The π–π dispersion coefficient between calicene and cis-hex-3-ene-1,5-diyne

Calicene, C₈H₆, has the SMILES C1=CC(=C2C=C2)C=C1, whose order numbers its heavy atoms. It is held planar, with these (y, z) in Å and their images under y → −y: C1 (0.73, −2.14), C2 (1.17, −0.85), C3 (0, 0.02), C4 (0, 1.37), C5 (−0.66, 2.64). Hydrogens lie on the outer bisectors, with C–H = 1.09 Å. It is described by 8 π electrons (46 more are frozen) in 8 orbitals: π₁² π₂² π₃² π₄² of Hartree–Fock (RHF) in cc-pVDZ, and the 4 virtual π combinations closest to the STO-3G space.

cis-Hex-3-ene-1,5-diyne, C₆H₄, has the SMILES C#C/C=C\C#C, whose order numbers its heavy atoms. It is held planar, with these (y, z) in Å and their images under y → −y: C1 (2.23, −1.06), C2 (1.50, −0.10), C3 (0.68, 1.06), H on C1 (2.86, −1.92). The other hydrogens lie on the outer bisectors, with C–H = 1.09 Å. It is described by 6 π electrons (34 more are frozen) in 6 orbitals: π₁² π₂² π₃² of Hartree–Fock (RHF) in cc-pVDZ, and the 3 virtual π combinations closest to the STO-3G space.

Each is in the lowest totally symmetric singlet state of its Coulomb Hamiltonian, whose rounded integrals define a finite-basis problem. Let s and ω be the squared transition dipoles along an axis i and the excitation energies of calicene, s′ and ω′ those of cis-hex-3-ene-1,5-diyne along j, and X_ij = Σss′/(ω + ω′). Bound the dispersion energy −C₆/R⁶ in atomic units from moments of the two spectra. Bounds are rounded outwards. Widths are taken from the printed bounds; other table entries, intermediate steps and diagnostics use unrounded values.

As exceptions, the intervals for C₆, the geometric mean and Tang's rule come from other printed intervals. So does any percentage after “at least”, which is rounded down.

In each energy, 1/(ω + ω′) has derivatives of alternating sign. So Gauss's rule from k Lanczos steps (a₁ is the mean ω, b₁ its spread) bounds X from below, and Radau's, with one more line at the gap Δ, from above. The ground states and gaps come from untimed diagonalizations, and are then verified. Each row gives a spectrum's main excitation, its moments, and both rules as strengths at energies (π orbitals give no dipole along x):
spectrum | largest part | Δ | Σs | a₁ | b₁ | Radau, k = 1 | a₂ | Gauss, k = 2
calicene, z | 69% π₃ → π₅ | 0.272 | 9.295 | 0.3585 | 0.116 | 5.965 at 0.2720, 3.330 at 0.5133 | 0.5761 | 7.831 at 0.3084, 1.464 at 0.6261
calicene, y | 25% π₁ → π₆ | 0.244 | 3.991 | 0.5040 | 0.100 | 0.514 at 0.2440, 3.476 at 0.5425 | 0.5730 | 2.646 at 0.4328, 1.345 at 0.6443
cis-hex-3-ene-1,5-diyne, y | 84% π₃ → π₄ | 0.346 | 4.770 | 0.3770 | 0.0758 | 4.087 at 0.3460, 0.683 at 0.5623 | 0.7030 | 4.547 at 0.3602, 0.222 at 0.7198
cis-hex-3-ene-1,5-diyne, z | 47% π₃ → π₅ | 0.336 | 3.279 | 0.5073 | 0.0631 | 0.391 at 0.3360, 2.888 at 0.5305 | 0.6469 | 2.856 at 0.4830, 0.423 at 0.6711

The gaps alone give X_zy ≤ 9.295×4.770/(0.272 + 0.346) ≈ 71.8, and the means give X_zy ≥ 9.295×4.770/(0.3585 + 0.3770) ≈ 60.2. The two-line Radau spectra give X_zy ≤ 5.965×4.087/0.6180 + 5.965×0.683/0.8343 + 3.330×4.087/0.8593 + 3.330×0.683/1.0756 ≈ 62.3, and the Gauss ones X_zy ≥ 7.831×4.547/0.6686 + 7.831×0.222/1.0282 + 1.464×4.547/0.9863 + 1.464×0.222/1.3459 ≈ 61.9. Averaged over orientations, C₆ = ⅔(X_zy + X_zz + X_yy + X_yz).
k | Lanczos ms | X_zy | X_zz | X_yy | X_yz | C₆ | width/middle
1 | 1 | [60.2, 62.3] | [35.20, 36.06] | [21.60, 22.14] | [12.93, 13.17] | [86.6, 89.2] | 3.0%
2 | 2 | [61.94, 62.05] | [35.890, 35.939] | [21.989, 22.031] | [13.105, 13.123] | [88.61, 88.77] | 0.18%
3 | 3 | [62.0149, 62.0239] | [35.9260, 35.9302] | [22.0219, 22.0256] | [13.1192, 13.1206] | [88.721, 88.734] | 0.015%

From k = 2, taking only calicene to k = 3 closes 67% of the unrounded width, and taking only cis-hex-3-ene-1,5-diyne there closes 24%.

At a fixed orientation, the pair of axes along the separation (listed first) counts four times and each transverse pair once. For example:
axes of calicene | parallel axes of cis-hex-3-ene-1,5-diyne | C₆ | k = 3
x, y, z | x, y, z | X_yy + X_zz | [57.9479, 57.9558]
x, y, z | x, z, y | X_yz + X_zy | [75.134, 75.145]
x, y, z | z, x, y | X_zy | [62.0149, 62.0239]
x, y, z | y, x, z | X_zz | [35.9260, 35.9302]
z, x, y | x, y, z | X_yz | [13.1192, 13.1206]
z, x, y | x, z, y | X_yy | [22.0219, 22.0256]
z, x, y | z, x, y | X_yy + 4X_zz | [165.725, 165.747]

With up to 14 steps, the like pairs' coefficients are C in [153.82, 153.83] (calicene) and C′ in [51.365, 51.366] (cis-hex-3-ene-1,5-diyne). Their geometric mean, [88.887, 88.892], is an upper bound by Cauchy–Schwarz, and is at least 0.17% too high. With the mean polarizabilities α in [24.197, 24.198] and α′ in [13.011, 13.012], Tang's rule 2CC′/(Cα′/α + C′α/α′) gives [88.657, 88.662], at least 0.066% too low.